19 free fermions in a floor plan of ten rectangles

A B C D · ·
E F G H I J

The lettered columns are 1, 1, 2, 1, 1 and 2 wide, and the rows, from the top, 3 and 3 high. Spinless fermions fill the lowest 19 levels λₙ of the continuum −∇² in their union, which has hard walls. Bound each level and the total energy. How evenly do they spread?

Bounds are rounded outwards (lower ones down, upper ones up). Gaps and percentages come from the printed bounds.

With area 39, the Li–Yau bound on the sum is 2π×19²/39 ≥ 58.15. Cutting the region into rectangles, and freeing each side that isn't entirely wall, lowers every level. A rectangle's levels are π² times the sum of (half-waves/length)² along x and y:

piece | size | hard on | levels/π²
ABCDEFGH | 5×6 | left, bottom, top | (1/10)² + (1/6)² = 17/450; (3/10)² + (1/6)² = 53/450; (1/10)² + (1/3)² = 109/900; (3/10)² + (1/3)² = 181/900; (1/10)² + (1/2)² = 13/50; (1/2)² + (1/6)² = 5/18; (3/10)² + (1/2)² = 17/50; (1/2)² + (1/3)² = 13/36; (1/10)² + (2/3)² = 409/900; (1/2)² + (1/2)² = 1/2; (7/10)² + (1/6)² = 233/450; (3/10)² + (2/3)² = 481/900; (7/10)² + (1/3)² = 541/900; (1/2)² + (2/3)² = 25/36; (1/10)² + (5/6)² = 317/450; too high: (7/10)² + (1/2)² = 37/50
IJ | 3×3 | right, bottom, top | (1/6)² + (1/3)² = 5/36; (1/2)² + (1/3)² = 13/36; (1/6)² + (2/3)² = 17/36; (1/2)² + (2/3)² = 25/36; too high: (5/6)² + (1/3)² = 29/36

Hard partitions raise every level:

piece | size | levels/π²
ABCDEFGH | 5×6 | (1/5)² + (1/6)² = 61/900; (1/5)² + (1/3)² = 34/225; (2/5)² + (1/6)² = 169/900; (2/5)² + (1/3)² = 61/225; (1/5)² + (1/2)² = 29/100; (3/5)² + (1/6)² = 349/900; (2/5)² + (1/2)² = 41/100; (3/5)² + (1/3)² = 106/225; (1/5)² + (2/3)² = 109/225; (2/5)² + (2/3)² = 136/225; (3/5)² + (1/2)² = 61/100; (4/5)² + (1/6)² = 601/900; (1/5)² + (5/6)² = 661/900; (4/5)² + (1/3)² = 169/225; (3/5)² + (2/3)² = 181/225; (2/5)² + (5/6)² = 769/900; too high: (4/5)² + (1/2)² = 89/100
IJ | 3×3 | (1/3)² + (1/3)² = 2/9; (1/3)² + (2/3)² = 5/9; (2/3)² + (1/3)² = 5/9; too high: (2/3)² + (2/3)² = 8/9

Crouzeix–Raviart levels μₙ on triangles of diameter at most h give 1/λₙ ≤ 1/μₙ + (0.1893h)² (Liu). This proves λ₂₂ ≥ 8.69, which lets the Lehmann–Goerisch method turn 21 piecewise polynomial Ritz functions into lower bounds. Level by level, there are four lower bounds and two upper ones:

n | ≥ cut | ≥ enclosing 8×6 box | ≥ Liu | ≥ Lehmann | ≤ Ritz | ≤ partitioned
1 | 0.372 | 0.428 | 0.620 | 0.62201 | 0.62202 | 0.669
2 | 1.162 | 0.891 | 1.281 | 1.28685 | 1.28686 | 1.492
3 | 1.195 | 1.250 | 1.576 | 1.58274 | 1.58275 | 1.854
4 | 1.370 | 1.662 | 1.937 | 1.94537 | 1.94538 | 2.194
5 | 1.984 | 1.713 | 2.544 | 2.55788 | 2.55789 | 2.676
6 | 2.566 | 2.484 | 2.818 | 2.83486 | 2.83487 | 2.863
7 | 2.741 | 2.621 | 3.277 | 3.30389 | 3.30390 | 3.828
8 | 3.355 | 2.741 | 3.791 | 3.82827 | 3.82830 | 4.047
9 | 3.564 | 3.084 | 4.132 | 4.16813 | 4.16815 | 4.650
10 | 3.564 | 3.564 | 4.629 | 4.67243 | 4.67249 | 4.782
11 | 4.485 | 3.855 | 4.804 | 4.85296 | 4.85298 | 5.484
12 | 4.660 | 4.129 | 4.930 | 4.98208 | 4.98217 | 5.484
13 | 4.934 | 4.540 | 5.700 | 5.76766 | 5.76775 | 5.966
14 | 5.110 | 4.934 | 5.894 | 5.96494 | 5.96505 | 6.021
15 | 5.274 | 4.951 | 6.172 | 6.25892 | 6.25897 | 6.591
16 | 5.932 | 5.003 | 6.859 | 6.95493 | 6.95514 | 7.249
17 | 6.853 | 5.774 | 6.992 | 7.09316 | 7.09341 | 7.414
18 | 6.853 | 5.825 | 7.167 | 7.26795 | 7.26912 | 7.940
19 | 6.952 | 6.322 | 7.972 | 8.09512 | 8.09642 | 8.434

Below, bracketing sums the cut and partitioned columns, and the finer Liu row and the last row sum theirs. The other rows are separate runs. Rows with a polynomial degree use Lehmann–Goerisch and Ritz, on meshes that are plain or graded towards the re-entrant corners. Liu's totals are compared with the last upper bound.

method | size | total ≥ | total ≤ | gap/upper | time
bracketing | 2 and 2 pieces | 72.9 | 89.7 | 19% | –
Liu, h = 0.79 | 516 edges | 71.39 | – | 15% | 90 ms
Liu, h = 0.20 | 8544 edges | 83.09 | – | 1.1% | 1.5 s
degree 2 | 157 functions | no bound, as Ritz value 21 is 9.444 | 87.97 | – | 10 ms
degree 3 | 370 functions | 79.5 | 84.5 | 5.9% | 50 ms
degree 3, graded | 472 functions | 80.0 | 84.4 | 5.2% | 60 ms
degree 5, graded | 1646 functions | 84.0401 | 84.0437 | 0.0043% | 0.1 s

A uniform gas would have 0.487 particles per unit area. The trial determinant has these densities, uncertified and rounded one by one:

0.36 0.56 0.58 0.38    ·    ·
0.36 0.55 0.57 0.53 0.48 0.39